How much frustration a ferromagnet on a 1/9-depleted triangular lattice survives, J = (J₁, −1, −1)

Spins 1/2 sit on an infinite triangular lattice with 1/9 of its sites removed. Its 2D cell has eight sites (A1, A2, B1 to B6), and B2(1,0) is B2 shifted by (1,0) cells. Each cell's 21 bonds form three symmetry classes:
class 1, J₁ > 0: B1–B2(1,0), B1–B4, B2–B6, B3–B5, B3–B6(0,1), B4–B5(1,−1) (making hexagons)
class 2, J₂ = −1: A1–B1, A1–B2, A1–B3, A1–B4, A1–B5, A1–B6, A2–B1, A2–B2(1,0), A2–B3, A2–B4(0,1), A2–B5(1,0), A2–B6(0,1) (making a connected net)
class 3, J₃ = −1: B1–B3, B2–B5, B4–B6 (making dimers)
H = Σ J Sᵢ·Sⱼ counts each bond once, with ħ = 1. Bound J₁*, the largest J₁ at which the fully polarized state is a ground state.

Bounds are rounded outwards (lower ones down, upper ones up), and a tiny safety margin can shift even round values. Gaps come from the printed bounds.

Let p₁, p₂, p₃ average the singlet projector Π = 1/4 − S·S by class. A cell's energy exceeds the polarized state's by −6J₁p₁ + 12p₂ + 3p₃. Three spins obey aΠ₁₂ + bΠ₂₃ ≥ Π₁₃/(1/a + 1/b) for a, b > 0, like conductances in series. The path B1–A2–B2(1,0) spans a class-1 bond. Sharing each ferromagnetic coupling among that path's symmetry copies gives 1 to each of its two class-2 bonds. So J₁* ≥ 1/(2 × 1) = 1/2.

To test a magnon, tilt the spins by small angles proportional to u = 2, −2, −1, −1, 1, 6, 1, 6 on A1, A2, B1, B2, B3, B4, B5, B6, changing sign with each step along the second axis. A bond's Π is then proportional to (Δu)², and by class Σ(Δu)² is 4 × 7² = 196, 4 × 1² + 4 × 3² + 4 × 4² = 104 and 2 × 2² = 8. So J₁* ≤ (104 + 8)/196 = 4/7 < 0.572.

A search for compact bound states of two, three or four magnons found none that beats one magnon.

Spread the coefficients of −6J₁p₁ + 12p₂ + 3p₃ over a cluster to make an operator W, perhaps with added terms whose weights cancel over equivalent places. If W ≥ 0, then summing its symmetry copies shows that no state lies below the polarized one, so J₁* ≥ J₁. Here are two of 24 clusters tried with tuned weights, each the best trade-off of bound and simplicity in its size range:
I, A1 with three of its six neighbours: A1, B4, B6, B1
II, A1 with its six neighbours: A1, B1, B2, B3, B4, B5, B6
The table has the best J₁ at which a search by Newton's method certified each, to 0.001, with the number of free weights in brackets.
cluster | sites | equal weights | tuned weights | added pair terms | added four-site terms | gap relative to 0.572 | seconds
I | 4 | 0.392 | 0.499 (2) | none free | none free | 13% | 0.2
II | 7 | 0.571 | none free | none free | none free | 0.17% | <0.1

At J₁ = 0.57, number the sites of II from 1 to 7 and share out these weights evenly:
Π, class 1, total −3.42: −3.42 over 2–5, 3–7, 4–6
Π, class 2, total 12: 12 over 1–2, 1–3, 1–4, 1–5, 1–6, 1–7
Π, class 3, total 3: 3 over 2–4, 3–6, 5–7
Interval Cholesky factorization proves W ≥ 0.0026 outside the polarized multiplet, where it vanishes, so J₁* ≥ 0.57. The table's 0.571 comes from a separate certificate at that J₁, with equal weights.

The best lower bound is the table's entry for II with equal weights, whose certificate isn't printed. So 0.571 ≤ J₁* ≤ 0.572. The two sides are only 0.001 apart.